Two qubits with antisymmetric exchange, and two modes with anisotropic and bond coupling

With Pauli matrices X, Y, Z and untruncated oscillators a and b, in units of a's quantum,
H = Z₁ + Z₂ + 0.25(X₁Z₂ − Z₁X₂) + a†a + 1.5b†b + [(0.4(X₁ + X₂) + 0.2i(Y₁ + Y₂))a† + h.c.] + 0.3(X₁Z₂ − Z₁X₂)(b + b†).
Bound the ground energy E from below, by sums of squares and by constraints on the ground state's moments.

Bounds are rounded outwards (lower ones down, upper ones up). Gaps and percentages come from the printed numbers, unless stated otherwise.

H is real. A Ritz state with up to 8 quanta gives E ≤ −2.35864119, which is S ≈ 0.297 below the uncoupled level at −2.062. Dropping the squares A†A with A = 0.4(X₁ + X₂) + 0.2i(Y₁ + Y₂) + a and 1.5A†A with A = 0.2(X₁Z₂ − Z₁X₂) + b leaves −0.52 + 1.16(Z₁ + Z₂) − 0.32X₁X₂ + 0.25(X₁Z₂ − Z₁X₂) + 0.04Y₁Y₂, so E ≥ −2.9220, a gap of 1.9 S.

Any other squares A†A may be dropped too, if what remains acts on the qubits alone. Letting A combine a, a†, b, b† and qubit operators of the same symmetry gives −2.3744, closing 97% of that gap. Further terms in A, the best pair first, with the runners-up in brackets:
Z₁Z₂a and Z₁Z₂a†: −2.3666, 99% closed (in their place, the pair with Z₁a would reach about −2.3682 and that with Z₂a −2.3682).
iX₁Y₂b and iX₁Y₂b†: −2.3610, 99.6% closed (in their place, the pair with iY₁X₂b would reach about −2.3610 and that with iX₁Y₂a −2.3624).

Pruned and rounded, such a certificate is H = R + Σ Qᵢⱼvᵢ†vⱼ, with Q positive semidefinite and given by its lower triangle:
v = (X₁, iY₁, X₂, iY₂, X₁Z₂, Z₁X₂, a, a†, b),
Q = [0.36; −0.317, 0.304; 0.358, −0.317, 0.36; −0.317, 0.302, −0.317, 0.304; 0.045, −0.05, 0.045, −0.05, 0.072; 0.045, −0.05, 0.045, −0.05, −0.05, 0.072; 0.17, −0.022, 0.17, −0.022, −0.038, −0.038, 0.834; 0.23, −0.222, 0.23, −0.222, 0.038, 0.038, 0, 0.166; 0, 0, 0, 0, 0.3, −0.3, 0, 0, 1.5].
Expanding reproduces H's terms with oscillators, here up to adjoints:
X₁a: 0.17 + 0.23 = 0.4
iY₁a: 0.022 − 0.222 = −0.2
X₂a: 0.17 + 0.23 = 0.4
iY₂a: 0.022 − 0.222 = −0.2
X₁Z₂b: 0.3
Z₁X₂b: −0.3
a†a: 0.834 + 0.166 = 1
b†b: 1.5
X₁Z₂a: −0.038 + 0.038 = 0
Z₁X₂a: −0.038 + 0.038 = 0
What remains is R = −1.638 + 0.276(Z₁ + Z₂) − 0.516X₁X₂ + 0.25(X₁Z₂ − Z₁X₂) − 0.504Y₁Y₂ − 0.2Z₁Z₂, whose lowest eigenvalue gives E ≥ −2.458. This short version closes 82% of the first gap.

Allowing every A that is linear in the oscillators is the same as minimizing ⟨H⟩ over moments of degree 2 with all ⟨A†A⟩ ≥ 0, and gives −2.358683. An eigenstate also has ⟨[H, O]⟩ = 0, which that optimum violates. Of the most violated cases, these four gain most, with shares from unrounded bounds:
[H, X₁b] = −0.3Z₂ − 0.3iY₁X₂ − 1.5X₁b + 2iY₁b − 0.5iY₁X₂b − 0.4(Z₁ab − Z₁a†b) − 0.6i(Y₁X₂b² + Y₁X₂b†b) has the mean −3.6e-4. Imposed alone, it closes under 1% of what is left.
[H, X₂b] = 0.3Z₁ + 0.3iX₁Y₂ − 1.5X₂b + 2iY₂b + 0.5iX₁Y₂b − 0.4(Z₂ab − Z₂a†b) + 0.6i(X₁Y₂b² + X₁Y₂b†b) has the mean 3.6e-4. Imposed alone, it closes under 1% of what is left.
[H, iZ₁Y₂b] = 0.3Z₂ + 0.3iY₁X₂ + 0.5Z₂b + 2Z₁X₂b − 1.5iZ₁Y₂b + 0.6(Z₂b² + Z₂b†b) + 0.4i(X₁Y₂ab − X₁Y₂a†b) + 0.8(Y₁Y₂ab + Y₁Y₂a†b − Z₁Z₂ab − Z₁Z₂a†b) has the mean −3.8e-4. Imposed alone, it closes under 1% of what is left.
[H, iY₁Z₂b] = −0.3Z₁ − 0.3iX₁Y₂ − 0.5Z₁b + 2X₁Z₂b − 1.5iY₁Z₂b − 0.6(Z₁b² + Z₁b†b) + 0.4i(Y₁X₂ab − Y₁X₂a†b) + 0.8(Y₁Y₂ab + Y₁Y₂a†b − Z₁Z₂ab − Z₁Z₂a†b) has the mean 3.8e-4. Imposed alone, it closes under 1% of what is left.
A ground state has ⟨O†[H, O]⟩ ≥ 0 as well, since O cannot lower its energy. The cases that limit the fourth moments are
O = a²: ⟨0.8(X₁a†²a + X₂a†²a) + 0.4i(Y₁a†²a + Y₂a†²a) + 2a†²a²⟩ ≤ 0.
O = ab: ⟨0.4(X₁a†b†b + X₂a†b†b) + 0.2i(Y₁a†b†b + Y₂a†b†b) + 0.3(X₁Z₂a†b†a − Z₁X₂a†b†a) + 2.5a†b†ab⟩ ≤ 0.
O = b²: ⟨0.6(X₁Z₂b†²b − Z₁X₂b†²b) + 3b†²b²⟩ ≤ 0.

In the table O runs over the products whose commutator fits the degree, and ⟨Oᵢ†[H, Oⱼ]⟩ is a positive matrix.
constraints | moments | lower bound | gap/S | time
degree 2: squares | 125 | −2.358683 | 1.4e-4 | 20 ms
and [H, O] | 125 | −2.358664 | 7.7e-5 | 30 ms
and O†[H, O] | 125 | −2.358664 | 7.7e-5 | 70 ms
degree 4: squares alone | 571 | −2.358683 | 1.4e-4 | 0.7 s
and O†[H, O] for O = a², ab, b² | 571 | −2.3586445 | 1.1e-5 | 0.5 s
and [H, O] | 571 | −2.3586424 | 4.1e-6 | 0.6 s
and O†[H, O] | 571 | −2.35864120* | 3.4e-8 | 2 s
*Proved, but the solver was too inaccurate to tell whether these constraints give more.
Squares of degree 4 alone gain nothing, as their quartic terms cannot cancel. The solver's residuals are bounded with the ground state's ‖aᵏψ‖ ≤ 1.2ᵏ and ‖bᵏψ‖ ≤ 0.4ᵏ, which follow from taking those powers for O. Maximizing ⟨H⟩ under the last row's constraints gives E ≤ −2.3586411 with no trial state.

With ⟨H⟩ held below the Ritz bound, the sixth row encloses these moments of the equal mixture of ground states:
moment | first row's optimum (uncertified) | proved
⟨Z₁⟩ | −0.876 | [−0.8763, −0.8762]
⟨Z₂⟩ | −0.876 | [−0.8763, −0.8762]
⟨X₁Z₂⟩ | −0.243 | [−0.2433, −0.2432]
⟨Z₁X₂⟩ | 0.243 | [0.2432, 0.2433]
⟨X₁a⟩ | −0.220 | [−0.2197, −0.2196]
⟨iY₁a⟩ | 0.166 | [0.1658, 0.1659]
⟨X₂a⟩ | −0.220 | [−0.2197, −0.2196]
⟨iY₂a⟩ | 0.166 | [0.1658, 0.1659]
⟨X₁Z₂b⟩ | −0.101 | [−0.1012, −0.1011]